Ground-state bootstrap of a double well coupled to two harmonic modes

On the whole of ℝ³, with ħ = 1, H = ½(p_x² + p_y² + p_z²) + V and
  V = (x² − 1)² + 2y² + 0.25x²y² + 0.5(z − x²)².
Bound the ground energy E₀ on both sides.

Bounds, including derived ones, are rounded outwards (lower ones down, upper ones up). Widths, growth factors and percentages come from the printed numbers, and keep two significant digits.

Expanded, V = 1.5x⁴ + 0.25x²y² − x²z − 2x² + 2y² + 0.5z² + 1. The ground state is invariant under y → −y and x → −x. The partial derivatives of V are
  V_x = 6x³ + 0.5xy² − 2xz − 4x
  V_y = 0.5x²y + 4y
  V_z = −x² + z
Stationarity, ⟨[H, O]⟩ = 0, gives
  O = xp_x: ⟨p_x²⟩ = 6⟨x⁴⟩ + 0.5⟨x²y²⟩ − 2⟨x²z⟩ − 4⟨x²⟩
  O = yp_y: ⟨p_y²⟩ = 0.5⟨x²y²⟩ + 4⟨y²⟩
  O = zp_z: ⟨p_z²⟩ = −⟨x²z⟩ + ⟨z²⟩
  O = p_z: −⟨x²⟩ + ⟨z⟩ = 0
So E₀ = ⟨ε⟩, with ε = 4.5x⁴ + 0.75x²y² − 2.5x²z − 4x² + 4y² + z² + 1.

Every state has ⟨O†O⟩ ≥ 0, and the ground state also has ⟨O†[H, O]⟩ ≥ 0, as O cannot lower its energy. For O = ∂_x + W, with a polynomial W, these are ⟨P⟩ ≥ 0 and ⟨N⟩ ≥ 0, where
  P = xV_x + W² − W_x, N = ½V_xx − 2WV_x + 0.5|∇W|², and likewise in the other variables.

From below:
  O = ∂_x + 0.5x: P₁ = 6x⁴ + 0.5x²y² − 2x²z − 3.75x² − 0.5
  O = ∂_y + 2y: P₂ = 0.5x²y² + 8y² − 2
  O = ∂_z + z − x²: P₃ = x⁴ − 3x²z + 2z² − 1
  ε − 0.5P₁ − 0.5P₂ − 0.5P₃ = x⁴ + 0.25x²y² − 2.125x² + 2.75
This equals 1.6 + 0.25x²y² + vᵀGv, where the positive pivots of G's Gaussian elimination show that it is a sum of squares:
  v = (x², 1), G = [1, −1.0625; −1.0625, 1.15], pivots ≈ 1.0, 0.021
Hence E₀ ≥ 1.6.

From above:
  O = ∂_x + 3.19x: N₄ = −38.28x⁴ − 3.19x²y² + 12.76x²z + 34.52x² + 0.25y² − z + 3.08805
  O = ∂_y + 2.11y: N₅ = −2.11x²y² + 0.25x² − 16.88y² + 4.22605
  O = ∂_z + z: N₆ = 2x²z − 2z² + 1
  −ε − 0.118N₄ − 0.239N₅ − 0.501N₆ − 0.119V_z = 0.01704x⁴ + 0.13071x²y² − 0.00768x²z − 0.01411x² + 0.00482y² + 0.002z² − 0.001z − 2.87541585
This equals −2.9 + 0.00482y² + 0.13071x²y² + vᵀGv:
  v = (z, x², 1), G = [0.002, −0.00384, −0.0005; −0.00384, 0.01704, −0.007055; −0.0005, −0.007055, 0.02458415], pivots ≈ 0.0020, 0.0097, 0.018
Hence E₀ ≤ 2.9.

Give weight 1 to x and y and weight 2 to z and each momentum. Both conditions, for all O up to a total weight, and stationarity, for products of two such O, form a semidefinite program in the moments. Its least and greatest ⟨H⟩ bound E₀, and its duals are checked exactly. The width between the bounds is relative to the zero-point energy, E₀ − min V ≈ 2.53.

constraints | free moments | lower | upper | width | seconds
⟨V⟩ with position moments only | 9 | 0 | none | — | 0.05
weight 2, without ⟨O†[H, O]⟩ ≥ 0 | 8 | 1.62 | none | — | 0.06
weight 2 (10 operators) | 8 | 1.62 | 2.88 | 0.50 | 0.1
weight 3 (22 operators) | 21 | 2.499 | 2.77 | 0.11 | 0.2
weight 4 (49 operators) | 41 | 2.52922 | 2.5318 | 0.0010 | 0.7
weight 5 (91 operators) | 84 | 2.5294152 | 2.529434 | 7.4×10⁻⁶ | 5
weight 6 (168 operators) | 137 | 2.52942160 | 2.52942166 | 2.4×10⁻⁸ | 42

Trial states give E₀ ≤ 2.565 (Hartree product) and E₀ ≤ 2.52942217 (24 oscillator states a variable). The bootstrap's upper bound passes the first at weight 4.

With constraints left out at weight 4, each bound's distance from the opposite end of the best interval, [2.52942160, 2.52942166], grows by the factor in brackets:

restriction | lower | upper
⟨O†O⟩ only without momenta | 1.99 (×2700) | 2.626 (×41)
⟨O†[H, O]⟩ ≥ 0 only to weight 3, stationarity kept | 2.5228 (×33) | 2.77 (×100)
⟨O†O⟩ only to weight 3 | 2.5242 (×26) | 2.595 (×28)
no O of weight 4 acts on y | 2.52902 (×2.0) | 2.5371 (×3.2)
no O of weight 4 acts on z | 2.5279 (×7.5) | 2.595 (×28)

The same constraints bound other means. The further columns are uncertified.

mean of | certified at weight 4 | a loose optimum at weight 2, without ⟨O†[H, O]⟩ ≥ 0 | Hartree product state
z | [0.4927, 0.4952] | 1.06 | 0.47
x² | [0.4927, 0.4952] | 1.06 | 0.47
y² | [0.24278, 0.24282] | 0.25 | 0.24
z² | [0.7922, 0.7950] | 1.62 | 0.72
x²y² | [0.11727, 0.11784] | 0 within 10⁻⁴ | 0.11
y²z² | [0.19118, 0.19181] | not fixed | 0.17
x²z² | [0.4855, 0.4896] | not fixed | 0.34
x⁴ | [0.5441, 0.5477] | 1.12 | 0.49
p_x² | [0.7124, 0.7190] | 0.24 | 0.69

The variance of z is at least 0.546, so the dipole sum rule makes its polarizability at least 4 × 0.546² ≥ 1.192. A Gaussian with variances 0.36, 0.24 and 0.5, centred at (0, 0, 0.36), gives E₀ ≤ 2.669, above the best upper bound by 5.5% of the zero-point energy. The harmonic approximation min V + ½Σω, with min V ≈ 0 and ω ≈ 0.80, 2.12, 3.51, gives 3.215, which is provably too high.